Choosing moments to bound the energy of a C₁₀H₁₀ hydrocarbon with one pentagon in the Hubbard model

The molecule is C₁₀H₁₀, with the SMILES C=CC(=C)C=C1C=CC=C1. Its 10 carbons, numbered in that order, have one π orbital each, and the 10 bonds are 1–2–3–4, 5–6–7–8–9–10, 3–5 and 6–10. The Hamiltonian is H = −Σ tᵢⱼhᵢⱼ + U Σ nᵢ↑nᵢ↓, where hᵢⱼ = Σσ (c†ᵢσ cⱼσ + h.c.) hops along a bond. The hopping tᵢⱼ is 0.9 on 2–3, 3–5, 6–7, 6–10 and 8–9, and 1.1 on the other bonds, with U = 4.

E₀ is the lowest energy of this finite lattice model with 10 π electrons. Which of 10 families of constraints raise a lower bound on it most?

Bounds are rounded outwards (lower ones down, upper ones up), and in the table of candidates, shares between 1.5% and 2% are rounded down. Unless stated otherwise, gaps and percentages come from the printed numbers.

The Hückel levels are −2.170, −1.775, −1.050, −0.738, −0.680, 0.281, 0.849, 1.599, 1.638 and 2.047, so 10 free electrons close a shell below a gap of 0.961, at a total of −12.83. With the interaction, the best determinant found, which breaks spin symmetry with |n↑ − n↓| up to 0.85, gives E₀ ≤ −4.4544, and a Lanczos vector of spin 0 over 63,504 determinants gives E₀ ≤ −5.9637. Their difference, 1.5093, serves as the correlation energy.

A ground state makes the matrix ⟨A†B⟩ positive semidefinite for A, B in any list of operators, and has ⟨A†(Σnᵢ − 10)⟩ = 0, so the least ⟨H⟩ under these conditions is a lower bound. The first list has 1, cᵢσ, nᵢ, nᵢ↑nᵢ↓, cᵢ↑cᵢ↓, the spins Sᵢ and their adjoints. Averaging over spin rotations and the symmetry (7↔10, 8↔9) leaves 231 unknown moments, and the bound is −12.7064. No state has the optimal moments found. They make atom 2 empty, single and double with probabilities p₀ = 0.000, p₁ = 1.000 and p₂ = 0.000, for which Cauchy–Schwarz limits √(⟨h₁₂⟩² + ⟨h₂₃⟩²) to √(8p₁)(√p₀ + √p₂) = 0.00, yet they have √(1.869² + 0.701²) = 2.00.

At atom 3 the equations of motion are
  [c₃↑, H] = −0.9c₂↑ − 1.1c₄↑ − 0.9c₅↑ + 4n₃↓c₃↑,
  [n₃↓c₃↑, H] = 4n₃↓c₃↑ − 0.9(n₃↓c₂↑ − S⁻₃c₂↓ + c†₂↓c₃↑c₃↓) − 1.1(n₃↓c₄↑ − S⁻₃c₄↓ + c†₄↓c₃↑c₃↓) − 0.9(n₃↓c₅↑ − S⁻₃c₅↓ + c†₅↓c₃↑c₃↓).
They suggest some of these 10 candidates, each taken together with adjoints, spin-rotated images and i ↔ j:
- Hubbard operators: nᵢ↓cᵢ↑ on the 10 atoms
- bond hops: c†ᵢσ cⱼσ′ on the 10 bonds
- bond pairs: cᵢσ cⱼσ′ on the 10 bonds
- spin-dressed electrons: Sᶻᵢcⱼ↑ + S⁻ᵢcⱼ↓ on the 10 bonds
- charge-dressed electrons: nᵢcⱼ↑ on the 10 bonds
- spin-3/2 operators: S⁺ᵢcⱼ↓ on the 10 bonds
- assisted hops: Σσ (nᵢ,−σ − ½)c†ᵢσ cⱼσ on the 10 bonds
- distant spin dressings: Sᶻᵢcₖ↑ + S⁻ᵢcₖ↓ on the 12 pairs i, k two bonds apart
- two-site density matrices: ρ ⪰ 0 on the 10 bonds
- three-site density matrices: ρ ⪰ 0 on the 12 connected triples

Each round tries every candidate left. The table gives the share of the remaining gap that it closes, and the best is kept. A row ends when its family is kept. Nothing tried in round 6 reaches 2%, so we stop there. Figures for sets whose bounds aren't printed use unrounded values.

candidate | round 1 | round 2 | round 3 | round 4 | round 5 | round 6
Hubbard operators | 88%
bond hops | 85% | 4% | 17% | 1% | 1% | 1.5%
bond pairs | 61% | 0% | 0% | 0% | 0% | 0.4%
spin-dressed electrons | 0% | 64%
charge-dressed electrons | 68% | 20% | 8% | 9%
spin-3/2 operators | 0% | 0% | 25% | 0.4% | 0% | <0.1%
assisted hops | 56% | 0% | 0.1% | 0.2% | 0.1% | <0.1%
distant spin dressings | 0% | 33% | 58%
two-site density matrices | 48% | 0% | 0.3% | 1% | 0.4% | 0%
three-site density matrices | 83% | 33% | 34% | 7% | 13%

round | added | moments | largest block | seconds for the kept set | E₀ ≥ | gap/correlation energy
1 | Hubbard operators | 322 | 16 | 0.2 | −6.7555 | 52%
2 | spin-dressed electrons | 626 | 31 | 0.5 | −6.2502 | 19%
3 | distant spin dressings | 1183 | 48 | 2.0 | −6.0844 | 8.0%
4 | charge-dressed electrons | 1804 | 63 | 7.1 | −6.0741 | 7.3%
5 | three-site density matrices | 2175 | 63 | 12 | −6.0593 | 6.3%

The spin-dressed electrons work together with the Hubbard operators: they raise the bound by under 0.001 in round 1, but by 0.5053 in round 2. Once the Hubbard operators are in, the gain from bond hops falls from 5.757 to 0.032. Leaving one family out of the final set multiplies its gap by 3.7 (Hubbard operators), 2.7 (spin-dressed electrons), 1.74 (distant spin dressings), 1.18 (charge-dressed electrons) and 1.15 (three-site density matrices).

Here are some uncertified moments of the optima found, beside the symmetry-averaged trial state's. Spin correlations are left out where the energy needn't fix them yet.

moment | round 1 | round 2 | round 5 | trial state
⟨n₁⟩ | 1.001 | 0.998 | 0.999 | 1.000
⟨n₂⟩ | 0.999 | 0.998 | 0.999 | 1.000
⟨n₃⟩ | 0.998 | 0.994 | 0.997 | 0.997
⟨n₄⟩ | 1.001 | 0.996 | 0.998 | 0.997
⟨n₅⟩ | 0.995 | 0.986 | 0.983 | 0.982
⟨n₁↑n₁↓⟩ | 0.073 | 0.078 | 0.083 | 0.083
⟨n₂↑n₂↓⟩ | 0.095 | 0.097 | 0.099 | 0.098
⟨n₃↑n₃↓⟩ | 0.111 | 0.113 | 0.114 | 0.113
⟨n₄↑n₄↓⟩ | 0.061 | 0.072 | 0.079 | 0.083
⟨n₅↑n₅↓⟩ | 0.078 | 0.088 | 0.094 | 0.095
⟨h₁₂⟩ | 1.358 | 1.382 | 1.418 | 1.427
⟨h₂₃⟩ | 0.744 | 0.637 | 0.555 | 0.529
⟨h₃₄⟩ | 1.214 | 1.266 | 1.308 | 1.362
⟨h₃₅⟩ | 0.803 | 0.725 | 0.653 | 0.560
⟨h₅₆⟩ | 1.109 | 1.208 | 1.294 | 1.345
⟨S₁·S₂⟩ | – | −0.561 | −0.570 | −0.576
⟨S₂·S₃⟩ | – | −0.202 | −0.101 | −0.094
⟨S₃·S₄⟩ | – | −0.487 | −0.492 | −0.521
⟨S₃·S₅⟩ | – | −0.235 | −0.144 | −0.102

The mean occupations per one-electron orbital, each rounded on its own, are:

level | round 1 | round 2 | round 5 | trial state
−2.170 | 1.903 | 1.871 | 1.843 | 1.840
−1.775 | 1.868 | 1.836 | 1.819 | 1.807
−1.050 | 1.712 | 1.719 | 1.732 | 1.720
−0.738 | 1.541 | 1.630 | 1.667 | 1.711
−0.680 | 1.548 | 1.607 | 1.629 | 1.627
0.281 | 0.700 | 0.504 | 0.451 | 0.409
0.849 | 0.349 | 0.304 | 0.291 | 0.297
1.599 | 0.146 | 0.187 | 0.202 | 0.216
1.638 | 0.134 | 0.197 | 0.200 | 0.204
2.047 | 0.099 | 0.145 | 0.165 | 0.168

With the multipliers checked in interval arithmetic, the families kept give −6.0593 ≤ E₀ ≤ −5.9637. For other values of U, here is the bracket with the first list and Hubbard operators, and the share of it that one more family closes.

U | 1 | 2 | 8 | 16
E₀ ≤ | −10.514 | −8.617 | −3.444 | −1.801
E₀ ≥ | −10.631 | −8.993 | −4.329 | −2.410
bond hops | 0.2% | 2% | 4% | 2%
bond pairs | 0% | 0% | 0% | 0%
spin-dressed electrons | 62% | 63% | 67% | 71%
charge-dressed electrons | 27% | 22% | 21% | 18%
spin-3/2 operators | 0% | 0% | 0% | 0%
assisted hops | 0% | 0% | 0% | 0%
distant spin dressings | 43% | 41% | 23% | 12%
two-site density matrices | 0% | 0% | 0% | 0%
three-site density matrices | 18% | 26% | 44% | 54%